Effective mass along ∇x from the ground state's density, in a base-centred orthorhombic lattice with space group Cmcm

In the infinite continuum, H = −∇² + (∇²√ρ)/√ρ has ground state √ρ, where

ρ = 1 − 0.7 C₁ − 0.5 C₂
C₁ = cos x cos y
C₂ = cos x sin y sin z

The coordinates are the phases of the reciprocal basis vectors, in which ∇² = ∂x² + 1.5∂y² + 0.5∂z². For small k along ∇x the lowest band is φ|k|². Bound φ = m/m*, which is also a mean-field condensate's superfluid fraction at this density.

Bounds are rounded outwards (lower ones down, upper ones up). Percentages come from the printed numbers.

For periodic u, the state √ρ exp(iκ(x + u)) has energy κ²J, where J = ⟨ρ|∇(x + u)|²⟩ is a mean over the cell. The best u is exact to order κ², so φ = min J. Subdividing the cell proves 0.13 ≤ ρ ≤ 1.87, so φ ≥ 0.13. By Cauchy–Schwarz, any conserved current also gives a lower bound. A uniform one gives φ ≥ 1/⟨1/ρ⟩ ≥ 0.79, and straight streamlines (Leggett) the mean of each line's harmonic mean, φ ≥ 0.81. At fixed x, ρ averages to 1, so no u(x) improves on φ ≤ 1.

Any u has a residual r = ∇·ρ∇(x + u), and correcting it would lower J by exactly ⟨r (−∇·ρ∇)⁻¹ r⟩. Replacing ρ there by its extremes puts the minimum between J − R/0.13 and J − R/1.87, where R = ⟨r (−∇²)⁻¹ r⟩. These seven waves are needed, with −∇²f = tf:

wave | t | mean square
f₁ = sin x cos y | 2.5 | 1/4
f₂ = sin x sin y sin z | 3 | 1/8
f₃ = sin 2x | 4 | 1/2
f₄ = sin 2x cos 2z | 6 | 1/4
f₅ = sin 2x cos 2y | 10 | 1/4
f₆ = sin 2x sin 2y sin z | 10.5 | 1/8
f₇ = sin 2x cos 2y cos 2z | 12 | 1/8

∇x·∇C₁ = −f₁ and ∇x·∇C₂ = −f₂. So u = 0 has r = 0.7 f₁ + 0.5 f₂ and R = 0.7²×(1/4)/2.5 + 0.5²×(1/8)/3 ≈ 0.05942, giving 0.542 ≤ φ ≤ 0.969, which gains nothing from below. Next vary u in f₁ and f₂.

−∇·(C₁∇f₁) = (1/2) f₃ + (5/4) f₅
−∇·(C₂∇f₁) = (5/4) f₆
−∇·(C₁∇f₂) = (11/8) f₆
−∇·(C₂∇f₂) = (1/4) f₃ − (3/8) f₄ − (5/8) f₅ + (3/4) f₇

With coefficients c₁ and c₂, J = 1 − 0.35 c₁ − 0.125 c₂ + 0.625 c₁² + 0.375 c₂². Near its minimum, u = 0.28 f₁ + 0.17 f₂ has J ≈ 0.9406 and
r = −0.01 f₂ + 0.11925 f₃ − 0.031875 f₄ + 0.191875 f₅ + 0.338625 f₆ + 0.06375 f₇.
Then R ≈ 0.00415 (its largest parts being 43% from f₃, 33% from f₆ and 22% from f₅), so 0.908 ≤ φ ≤ 0.939. The best u has the symmetry of ∇x·∇ρ, and all such waves up to a cutoff give:

symmetrized waves in u | J ≤ | φ ≥ | φ ≤ | width/(1 − φ) | time
2 with t ≤ 3 | 0.941 | 0.908 | 0.939 | 48% | 1 ms
5 with t ≤ 6 | 0.939 | 0.918 | 0.938 | 31% | 5 ms
11 with t ≤ 11 | 0.9358 | 0.9330 | 0.9356 | 4.0% | 1 ms
25 with t ≤ 19 | 0.9356 | 0.9341 | 0.9355 | 2.2% | 1 ms
59 with t ≤ 34.5 | 0.93526 | 0.93510 | 0.93525 | 0.23% | 11 ms
130 with t ≤ 58.5 | 0.935224 | 0.935204 | 0.935222 | 0.028% | 9 ms
287 with t ≤ 98.5 | 0.9352185 | 0.9352173 | 0.9352185 | 0.0019% | 26 ms

So 1.0692688 ≤ m*/m ≤ 1.0692703. Second order in ρ − 1 gives 1 − 0.05942, which is provably too high, by about 8.3% of 1 − φ. Along ∇y, φ lies in [0.9001, 0.9002], so that direction is heavier. Along ∇z, φ lies in [0.9942, 0.9943], so that direction is lighter.

Changing the modulation gives:

ρ | second order | certified φ
1 − 0.35 C₁ − 0.25 C₂ | 0.9851 | [0.9848, 0.9849]
1 − 0.5 C₂ | 0.9896 | [0.9893, 0.9894]
1 − 0.7 C₁ | 0.9510 | [0.9477, 0.9478]